Is there a complete gap above band 1 of a face-centred cubic lattice with space group F432?

An atom in the infinite continuum has H = −∇² + V with

V = −6 cos x cos y cos z − 0.5 (sin 5x sin 3y sin z − sin 5x sin y sin 3z + cyclic).

Lengths are in units of a/2π and energies of (2πħ/a)²/2m, for a cube of side a. Reciprocal vectors G = (h, j, l) have integer entries that are all even or all odd, and |G|² = h² + j² + l². Bound Δ = min E₂(k) − max E₁(k), over the whole Brillouin zone of the primitive cell. “+ cyclic” adds the two images, under x → y → z → x, of all the terms before it in its sum.

Bounds are rounded outwards (lower ones down, upper ones up), and squared distances are rounded up. Percentages and bounds on Δ come from the printed numbers, unless marked “before rounding” or “by slope”.

Term by term V ≥ −(6×1 + 0.5×6) = −9, and subdividing the cell proves V ≥ v = −6.01. Treated as separate oscillators (uncertified), the wells give Δ ≈ 3.5.

well at (in units of π) | per primitive cell | V | curvatures κ | quanta √(2κ) | lowest level
(0, 0, 0) | 1 | −6.00 | 6.00, 6.00, 6.00 | 3.46, 3.46, 3.46 | −0.81

Symmetry and time reversal leave 1/48 of the zone, a polyhedron with corners Γ = (0, 0, 0), L = (1/2, 1/2, 1/2), X = (1, 0, 0), U = (1, 1/4, 1/4), K = (3/4, 3/4, 0) and W = (1, 1/2, 0), where |k|² ≤ 5/4. Plane waves up to a cutoff give upper bounds. On the rest H(k) ≥ d(G) = (|G| − |k|max)² − 6.01. If every d exceeds 1.6, subtracting Σ V|G⟩⟨G|V/(d − 1.6) over them (Schur) gives a lower matrix, whose levels below 1.6 are lower bounds at every k. Where a coarse search puts the edges, the two matrices give:

G² up to | waves | least d | E₁ at W | E₂ at X
8 | 27 | (√11 − 1.12)² − 6.01 ≈ −1.2 | ≤ −1.18, no lower bound | ≤ 0.77, no lower bound
16 | 65 | (√19 − 1.12)² − 6.01 ≈ 4.5 | [−1.463, −1.390] | [0.446, 0.504]
27 | 169 | (√32 − 1.12)² − 6.01 ≈ 14.6 | [−1.4089, −1.4067] | [0.4809, 0.4901]
40 | 283 | (√43 − 1.12)² − 6.01 ≈ 23.6 | [−1.40812, −1.40734] | [0.4850, 0.4866]

With 283 waves, the symmetry points and corners show that Δ ≤ 0.49 + 1.41 = 1.9:

k | levels for V = 0 | E₁ | E₂
Γ | 0, 3 (×8) | [−1.59, −1.58] | [1.47, 1.48]
L | 3/4 (×2) | [−1.46, −1.45] | [0.49, 0.50]
X | 1 (×2) | [−1.41, −1.40] | [0.48, 0.49]
W | 5/4 (×4) | [−1.41, −1.40] | [0.69, 0.70]
U | 9/8 (×3) | [−1.42, −1.41] | [0.59, 0.60]

In between, use that H(k) − |k|² is affine in k. Cut the domain into eight cells and freeze the lowest state of each centre. Its energy is at least E₁ and convex in k, so the corners prove E₁ ≤ −1.17:

corners (worst 6 cells) | top Ritz value there
Γ, X, U, (1/2, 1/4, 0) | −1.21, −1.21, −1.17, −1.45
Γ, L, (1/2, 1/8, 1/8), (1/2, 1/4, 0) | −1.41, −1.21, −1.47, −1.45
Γ, L, (3/8, 3/8, 0), (1/2, 1/4, 0) | −1.41, −1.21, −1.47, −1.45
(1/2, 1/8, 1/8), L, U, (1/2, 1/4, 0) | −1.43, −1.31, −1.23, −1.42
(3/8, 3/8, 0), L, K, (1/2, 1/4, 0) | −1.44, −1.31, −1.24, −1.42
(1/2, 1/4, 0), L, K, W | −1.34, −1.28, −1.32, −1.27

For E₂, cut the domain afresh, and in each cell add to the lower matrix a large multiple of the projector on the centre's lowest state. That has rank one, so the least eigenvalue μ is still at most E₂. For any point c, μ − |k − c|² is concave in k, so its least value at the corners bounds the whole cell. With rounded entries this gives E₂ ≥ 0.33, as the worst cell keeps the better bound that the same test gave on a larger cell, from which it was cut:

corners (worst 6 cells) | μ there | c | squared distance to c | least difference | bound kept from a larger cell
Γ, L, (3/8, 3/8, 0), (1/2, 1/4, 0) | 1.31, 0.29, 0.76, 0.73 | L | 0.75, 0, 0.29, 0.32 | 0.29 | 0.33 on Γ, L, K, (1/2, 1/4, 0)
(1/2, 1/8, 1/8), L, U, (1/2, 1/4, 0) | 0.71, 0.43, 0.43, 0.72 | (0.75, 0.38, 0.38) | 0.20, 0.10, 0.10, 0.23 | 0.33 | –
Γ, X, U, W | 0.95, 0.40, 0.49, 0.58 | (0.77, 0.07, 0) | 0.60, 0.06, 0.15, 0.24 | 0.34 | –
(1/4, 1/4, 1/4), L, (1/2, 1/8, 1/8), (1/2, 1/4, 0) | 0.80, 0.37, 0.75, 0.74 | L | 0.19, 0, 0.29, 0.32 | 0.37 | –
(3/8, 3/8, 0), L, K, (1/2, 1/4, 0) | 0.73, 0.43, 0.56, 0.72 | (0.58, 0.58, 0.34) | 0.20, 0.04, 0.18, 0.24 | 0.38 | –
(1/2, 1/4, 0), L, K, W | 0.64, 0.47, 0.57, 0.57 | (0.7, 0.5, 0.3) | 0.20, 0.08, 0.16, 0.18 | 0.39 | –

Conversely, E₁ ≥ −1.40812 at W and E₂ ≤ 0.4866 at X, so Δ ≤ 1.89472. The slack is the distance to that, as a share of its size. Now bisect the worst cell repeatedly, each half keeping its parent's bound if that is better. Here the corner values and distances aren't rounded. For comparison, the last column uses only that √(E + 6.01) has slope at most 1 in k, with at least as many cells.

cells | max E₁ ≤ | min E₂ ≥ | Δ ≥ | slack | time | Δ ≥, by slope
3 + 3 | −0.98 | 0.32 | 1.30 | 31% | 0.7 s | −5.29
8 + 8 | −1.17 | 0.33 | 1.50 | 21% | 2.3 s | −3.39
40 + 40 | −1.32 | 0.46 | 1.78 | 6.1% | 12 s | −0.88
200 + 200 | −1.395 | 0.485 | 1.880 | 0.78% | 54 s | 0.48
800 + 200 | −1.4055 | 0.4850 | 1.8905 | 0.22% | 82 s | 1.08

So 1.8905 ≤ Δ ≤ 1.89472, and the gap is complete. Before rounding, the cutoff's uncertainty in the two levels behind the upper bound makes up 56% of this interval. Discarding the cells whose bounds rule them out puts the minimum within 0.089 of X, up to symmetry. The oscillator estimate is about 1.8 to 1.9 times the gap.

The same proof at other depths gives:

V scaled by | max E₁ | min E₂ | Δ
0.25 | [0.78, 0.79] | [0.85, 0.87] | [0.06, 0.09]
0.5 | [0.15, 0.17] | [0.84, 0.85] | [0.67, 0.70]
0.75 | [−0.59, −0.57] | [0.71, 0.73] | [1.28, 1.32]
1 | [−1.40812, −1.4055] | [0.4850, 0.4866] | [1.8905, 1.89472]